Hydrogen in a slit ball with a harmonic potential: hypervirial bounds

In atomic units, H = −½∇² − 1/r + 0.005r² acts in the 3D continuum region r < 6, 0 < φ < 2π, with ψ = 0 at r = 6 and ψ = 0 on the flat part of the boundary. The wave function is regular at r = 0. Use moments of the density to locate E, the lowest level with the angular factor (sin θ)^(1/2) sin(φ/2), and its force on the wall at r = R = 6, meaning −∂E/∂R at fixed potential. Levels are counted within that sector.

Bounds, including intermediate ones, are rounded outwards (lower ones down, upper ones up), and the e at which the search starts is rounded down. Gaps come from the printed numbers.

With r = 6x and e = 72E, u = r × (radial function) obeys −u″ + Qu = eu, where Q = (3/4)/x² − 12/x + (324/25)x². Let ∫u² dx = 1 and w = u′(1)². For g(0) = 0, the commutator with g∂ + ∂g gives ⟨Dg⟩ = g(1)w, where Dg = ½g‴ + 2(e − Q)g′ − Q′g. So
  g = x: w = 2e + 12⟨1/x⟩ − (1296/25)⟨x²⟩
  g = x²: w = 4e⟨x⟩ − (3/2)⟨1/x⟩ + 36 − (1944/25)⟨x³⟩
  g = x³: w = 6e⟨x²⟩ + 60⟨x⟩ − (2592/25)⟨x⁴⟩
  g = x⁴: w = 8e⟨x³⟩ + (15/2)⟨x⟩ + 84⟨x²⟩ − (648/5)⟨x⁵⟩
  g = x⁵: w = 10e⟨x⁴⟩ + 24⟨x²⟩ + 108⟨x³⟩ − (3888/25)⟨x⁶⟩
  g = x⁶: w = 12e⟨x⁵⟩ + (105/2)⟨x³⟩ + 132⟨x⁴⟩ − (4536/25)⟨x⁷⟩
  g = x⁷: w = 14e⟨x⁶⟩ + 96⟨x⁴⟩ + 156⟨x⁵⟩ − (5184/25)⟨x⁸⟩
  g = x⁸: w = 16e⟨x⁷⟩ + (315/2)⟨x⁵⟩ + 180⟨x⁶⟩ − (5832/25)⟨x⁹⟩
If Dg > 0 inside and g(1) ≤ 0, the two sides have opposite signs, so no level has that e. Dg is linear in e, so checking two energies excludes all between. The windows below are placed knowing the levels, from local-energy bounds.

The term 0.005r² is at least 0. Removing the wall at r = 6 lowers every level, to the Coulomb level n = 1/2 + 1 = 3/2, so E ≥ −1²/(2·1.5²) ≥ −0.2223. The search therefore starts at e = −17.

g = x + 7x² − 114x³ + 445x⁴ − 851x⁵ + 897x⁶ − 503x⁷ + 118x⁸ has g(1) = 0 and
  x·Dg = e(2x + 28x² − 684x³ + 3560x⁴ − 8510x⁵ + 10764x⁶ − 7042x⁷ + 1888x⁸) + 3/2 + 252x − (7005/2)x² + (422604/25)x³ − (2267991/50)x⁴ + (2048388/25)x⁵ − 117555x⁶ + (3839688/25)x⁷ − (4068792/25)x⁸ + (2607552/25)x⁹ − (688176/25)x¹⁰.
At e = −17 that is 3/2 + 218x − (7957/2)x² + (713304/25)x³ − (5293991/50)x⁴ + (5665138/25)x⁵ − 300543x⁶ + (6832538/25)x⁷ − (4871192/25)x⁸ + (2607552/25)x⁹ − (688176/25)x¹⁰, which stays above 1.1 on 0 < x < 1, coming closest near x = 0.19.
At e = −15 that is 3/2 + 222x − (7845/2)x² + (679104/25)x³ − (4937991/50)x⁴ + (5239638/25)x⁵ − 279015x⁶ + (6480438/25)x⁷ − (4776792/25)x⁸ + (2607552/25)x⁹ − (688176/25)x¹⁰, which stays above 0.094 on 0 < x < 1, coming closest near x = 0.44.
This excludes −17 ≤ e ≤ −15.

g = x − 30x² + 188x³ − 474x⁴ + 583x⁵ − 353x⁶ + 85x⁷ has g(1) = 0 and
  x·Dg = e(2x − 120x² + 1128x³ − 3792x⁴ + 5830x⁵ − 4236x⁶ + 1190x⁷) + 57 − 1080x + 7725x² − (646896/25)x³ + (467643/10)x⁴ − (1448196/25)x⁵ + (373452/5)x⁶ − (2266704/25)x⁷ + (1601208/25)x⁸ − (88128/5)x⁹.
At e = −2 that is 57 − 1084x + 7965x² − (703296/25)x³ + (543483/10)x⁴ − (1739696/25)x⁵ + (415812/5)x⁶ − (2326204/25)x⁷ + (1601208/25)x⁸ − (88128/5)x⁹, which stays above 0.077 on 0 < x < 1, coming closest near x = 0.48.
At e = 0 that is 57 − 1080x + 7725x² − (646896/25)x³ + (467643/10)x⁴ − (1448196/25)x⁵ + (373452/5)x⁶ − (2266704/25)x⁷ + (1601208/25)x⁸ − (88128/5)x⁹, which stays above 0.61 on 0 < x < 1, coming closest near x = 0.52.
This excludes −2 ≤ e ≤ 0.

Local-energy bounds show that the lowest level is the only one between e = −15 and −2, with the next Δ ≈ 32.8 higher. For each degree of g, linear programs extend chains of excluded windows inwards from those two values until the steps become small, each aimed part of the way to the known level and checked exactly. On what is left, any g with g(1) = 1 puts w between the extremes of Dg.
degree | new windows | e ≥ | e ≤ | gap/Δ | w ≥ | w ≤ | seconds
4 | 0 | −15 | −2 | 0.40 | 0 | 17 | 0.06
6 | 0 | −15 | −2 | 0.40 | 0 | 15 | 0.08
8 | 9 | −14.1 | −10.4 | 0.11 | 3.3 | 5.6 | 0.3
10 | 14 | −12.78 | −11.86 | 0.028 | 4.16 | 4.73 | 0.4
12 | 16 | −12.47 | −12.07 | 0.012 | 4.36 | 4.60 | 0.6
14 | 8 | −12.39 | −12.11 | 0.0085 | 4.40 | 4.58 | 0.5
16 | 8 | −12.28 | −12.15 | 0.0040 | 4.472 | 4.545 | 0.6
The best of these give −0.1706 ≤ E ≤ −0.1687, and the force w/(2R³) = w/432 lies between 0.01035 and 0.01053.

The eigenfunction has e ≈ −12.182, ⟨1/x⟩ ≈ 3.199, ⟨x⟩ ≈ 0.3941 and ⟨x²⟩ ≈ 0.1831 (uncertified), so the first relation reads w ≈ −24.364 + 38.388 − 9.492 ≈ 4.53.